Order of two Bloch levels at X in a tetragonal lattice with space group P4₂

A particle in the infinite continuum has H = −∇² + V, with

V = 0.2 C₁ − 0.1 C₂ − 0.3 C₃ + 0.2 C₄
C₁ = cos x + cos y
C₂ = cos x cos z − cos y cos z
C₃ = sin x sin y cos z
C₄ = sin x sin y sin z

The coordinates are the phases bᵢ·r of the cell's reciprocal basis, so ∇² = ∂x² + ∂y² + 0.75∂z², with energies in units of ħ²b₁²/2m. Reciprocal vectors G = (h, j, l) have integer entries, and |G|² = h² + j² + 0.75l².

At Bloch vector k = (1/2, 0, 0), sector A is even under (x, y, z) → (−x, −y, z). Sector B is odd under (−x, −y, z). Bound their lowest levels, E_A and E_B, and Δ = E_B − E_A.

Bounds are rounded outwards (lower ones down, upper ones up), and each term in a sum's upper bound is rounded up. Percentages and bounds on Δ come from the printed numbers.

Term by term V ≥ −(0.2×2 + 0.1×2 + 0.3×1 + 0.2×1) = −1.1, and subdividing the cell proves V ≥ v = −0.483.

Sector A has symmetrized waves of kinetic energy 0.25, 1, 1, …, of which 14 are needed.

function | kinetic energy t | mean square
f₁ = cos(x/2) | 0.25 | 1/2
f₂ = cos(x/2) cos z | 1 | 1/4
f₃ = cos(x/2 + y) | 1.25 | 1/2
f₄ = cos(x/2 − y) | 1.25 | 1/2
f₅ = cos(x/2 + y) cos z | 2 | 1/4
f₆ = cos(x/2 + y) sin z | 2 | 1/4
f₇ = cos(x/2 − y) cos z | 2 | 1/4
f₈ = cos(x/2 − y) sin z | 2 | 1/4
f₉ = cos(3x/2) | 2.25 | 1/2
f₁₀ = cos(3x/2) cos z | 3 | 1/4
f₁₁ = cos(3x/2 + y) cos z | 4 | 1/4
f₁₂ = cos(3x/2 + y) sin z | 4 | 1/4
f₁₃ = cos(3x/2 − y) cos z | 4 | 1/4
f₁₄ = cos(3x/2 − y) sin z | 4 | 1/4

C₁f₁ = (1/2) f₁ + (1/2) f₃ + (1/2) f₄ + (1/2) f₉
C₂f₁ = (1/2) f₂ − (1/2) f₅ − (1/2) f₇ + (1/2) f₁₀
C₃f₁ = −(1/4) f₅ + (1/4) f₇ − (1/4) f₁₁ + (1/4) f₁₃
C₄f₁ = −(1/4) f₆ + (1/4) f₈ − (1/4) f₁₂ + (1/4) f₁₄
Vf₁ = 0.1 f₁ − 0.05 f₂ + 0.1 f₃ + 0.1 f₄ + 0.125 f₅ − 0.05 f₆ − 0.025 f₇ + 0.05 f₈ + 0.1 f₉ − 0.05 f₁₀ + 0.075 f₁₁ − 0.05 f₁₂ − 0.075 f₁₃ + 0.05 f₁₄

So f₁ has energy θ = 0.25 + 0.1 = 0.35, and squared couplings (after normalization) w₂ = 0.05²/2 = 0.00125, w₃ = 0.1² = 0.01, w₄ = 0.1² = 0.01, w₅ = 0.125²/2 = 0.0078125, w₆ = 0.05²/2 = 0.00125, w₇ = 0.025²/2 = 0.0003125, w₈ = 0.05²/2 = 0.00125, w₉ = 0.1² = 0.01, w₁₀ = 0.05²/2 = 0.00125, w₁₁ = 0.075²/2 = 0.0028125, w₁₂ = 0.05²/2 = 0.00125, w₁₃ = 0.075²/2 = 0.0028125 and w₁₄ = 0.05²/2 = 0.00125. Orthogonal to f₁, H ≥ t + v ≥ 1 − 0.483 = 0.517. By the Schur complement, any E below 0.517 with Σ w/(t + v − E) ≤ θ − E is a lower bound. At E = 0.284 the sum is 0.00125/0.233 + 0.02/0.483 + 0.010625/1.233 + 0.01/1.483 + 0.00125/2.233 + 0.008125/3.233 ≤ 0.0054 + 0.0415 + 0.0087 + 0.0068 + 0.0006 + 0.0026 = 0.0656, and θ − E = 0.066, so E_A ≥ 0.284. Temple's inequality, with variance Σw = 0.05125 and the second level at least 0.517, gives 0.35 − 0.05125/0.167 ≥ 0.043. V averages 0 in f₃, so f₁ + u f₃ has energy (0.35 + 0.2 u + 1.25 u²)/(1 + u²), and u = −0.11 gives E_A ≤ 0.340.

Sector B starts at t = 0.25, 1, 1, …, of which 14 are needed.

function | t | mean square
g₁ = sin(x/2) | 0.25 | 1/2
g₂ = sin(x/2) cos z | 1 | 1/4
g₃ = sin(x/2 + y) | 1.25 | 1/2
g₄ = sin(x/2 − y) | 1.25 | 1/2
g₅ = sin(x/2 + y) sin z | 2 | 1/4
g₆ = sin(x/2 + y) cos z | 2 | 1/4
g₇ = sin(x/2 − y) sin z | 2 | 1/4
g₈ = sin(x/2 − y) cos z | 2 | 1/4
g₉ = sin(3x/2) | 2.25 | 1/2
g₁₀ = sin(3x/2) cos z | 3 | 1/4
g₁₁ = sin(3x/2 + y) sin z | 4 | 1/4
g₁₂ = sin(3x/2 + y) cos z | 4 | 1/4
g₁₃ = sin(3x/2 − y) sin z | 4 | 1/4
g₁₄ = sin(3x/2 − y) cos z | 4 | 1/4

C₁g₁ = −(1/2) g₁ + (1/2) g₃ + (1/2) g₄ + (1/2) g₉
C₂g₁ = −(1/2) g₂ − (1/2) g₆ − (1/2) g₈ + (1/2) g₁₀
C₃g₁ = (1/4) g₆ − (1/4) g₈ − (1/4) g₁₂ + (1/4) g₁₄
C₄g₁ = (1/4) g₅ − (1/4) g₇ − (1/4) g₁₁ + (1/4) g₁₃
Vg₁ = −0.1 g₁ + 0.05 g₂ + 0.1 g₃ + 0.1 g₄ + 0.05 g₅ − 0.025 g₆ − 0.05 g₇ + 0.125 g₈ + 0.1 g₉ − 0.05 g₁₀ − 0.05 g₁₁ + 0.075 g₁₂ + 0.05 g₁₃ − 0.075 g₁₄

Here θ = 0.25 − 0.1 = 0.15, and w₂ = 0.05²/2 = 0.00125, w₃ = 0.1² = 0.01, w₄ = 0.1² = 0.01, w₅ = 0.05²/2 = 0.00125, w₆ = 0.025²/2 = 0.0003125, w₇ = 0.05²/2 = 0.00125, w₈ = 0.125²/2 = 0.0078125, w₉ = 0.1² = 0.01, w₁₀ = 0.05²/2 = 0.00125, w₁₁ = 0.05²/2 = 0.00125, w₁₂ = 0.075²/2 = 0.0028125, w₁₃ = 0.05²/2 = 0.00125 and w₁₄ = 0.075²/2 = 0.0028125. E must stay below 1 − 0.483 = 0.517. At E = 0.1 the sum is 0.00125/0.417 + 0.02/0.667 + 0.010625/1.417 + 0.01/1.667 + 0.00125/2.417 + 0.008125/3.417 ≤ 0.0030 + 0.0300 + 0.0075 + 0.0060 + 0.0006 + 0.0024 = 0.0495, and θ − E = 0.05, so E_B ≥ 0.1. Temple's inequality, with variance Σw = 0.05125, gives 0.15 − 0.05125/0.367 ≥ 0.010. V averages 0 in g₃, so g₁ + u g₃ has energy (0.15 + 0.2 u + 1.25 u²)/(1 + u²), and u = −0.09 gives E_B ≤ 0.141.

So far −0.24 ≤ Δ ≤ −0.143, which already puts B lower. Now let P project on a sector's n functions of least kinetic energy, listed above or not. Ritz's upper bound ignores the rest. Schur's lower bound keeps the couplings to them, but lowers V to −0.483 among them. Aronszajn's lowers W = V + 0.483 ≥ 0 to WP(PWP)⁻¹PW, and also bounds the second level, which Temple's inequality needs.

sector | n | Ritz (upper) | Schur | Aronszajn | Temple | (upper − best lower)/splitting | time
A | 1 | 0.350 | 0.284 | 0.290 | 0.043 | 31% | 5 ms
A | 3 | 0.349 | 0.286 | 0.292 | 0.224 | 29% | 5 ms
A | 9 | 0.3209 | 0.3109 | 0.3112 | 0.2930 | 5.0% | 5 ms
A | 20 | 0.31319 | 0.31303 | 0.31303 | 0.31214 | 0.082% | 8 ms
A | 47 | 0.313059 | 0.313046 | 0.313046 | 0.312926 | 0.0066% | 13 ms
A | 106 | 0.31304728 | 0.31304719 | 0.31304719 | 0.31304566 | 4.6×10⁻⁵% | 37 ms
B | 1 | 0.150 | 0.100 | 0.105 | 0.010 | 23% | 5 ms
B | 3 | 0.149 | 0.102 | 0.107 | 0.063 | 21% | 4 ms
B | 9 | 0.1245 | 0.1154 | 0.1157 | 0.0965 | 4.5% | 6 ms
B | 20 | 0.11721 | 0.11708 | 0.11708 | 0.11644 | 0.066% | 7 ms
B | 47 | 0.1171071 | 0.1170972 | 0.1170973 | 0.1170056 | 0.0050% | 14 ms
B | 106 | 0.11709793 | 0.11709782 | 0.11709782 | 0.11709611 | 5.6×10⁻⁵% | 38 ms

Hence −0.19594946 ≤ Δ ≤ −0.19594926, and B is lower. Among all the levels at this k (uncertified), E_A is band 2 and E_B is band 1.

First-order perturbation theory gives Δ = −0.2. Second order gives 0.35 − 0.00125/0.75 − 0.02/1 − 0.010625/1.75 − 0.01/2 − 0.00125/2.75 − 0.008125/3.75 ≈ 0.31464 for A, which is provably too high, by about 0.81% of |Δ|. For B it gives 0.15 − 0.00125/0.75 − 0.02/1 − 0.010625/1.75 − 0.01/2 − 0.00125/2.75 − 0.008125/3.75 ≈ 0.11464, which is provably too low, by about 1.3% of |Δ|.

Against E_A ≈ 0.31305, at n = 9 the Ritz value, 0.32088, is 0.00783 too high and the Schur bound, 0.31099, is 0.00206 too low. The omitted part of the state has mean kinetic energy 2.6 and mean potential −0.04 (uncertified), where the bound assumes −0.483. Giving every omitted function the least of their kinetic energies, 2.25, makes the Schur bound 0.30788, which multiplies its error by 2.5. Using the floor −1.1 instead makes the Schur bound 0.30509, which multiplies its error by 3.9.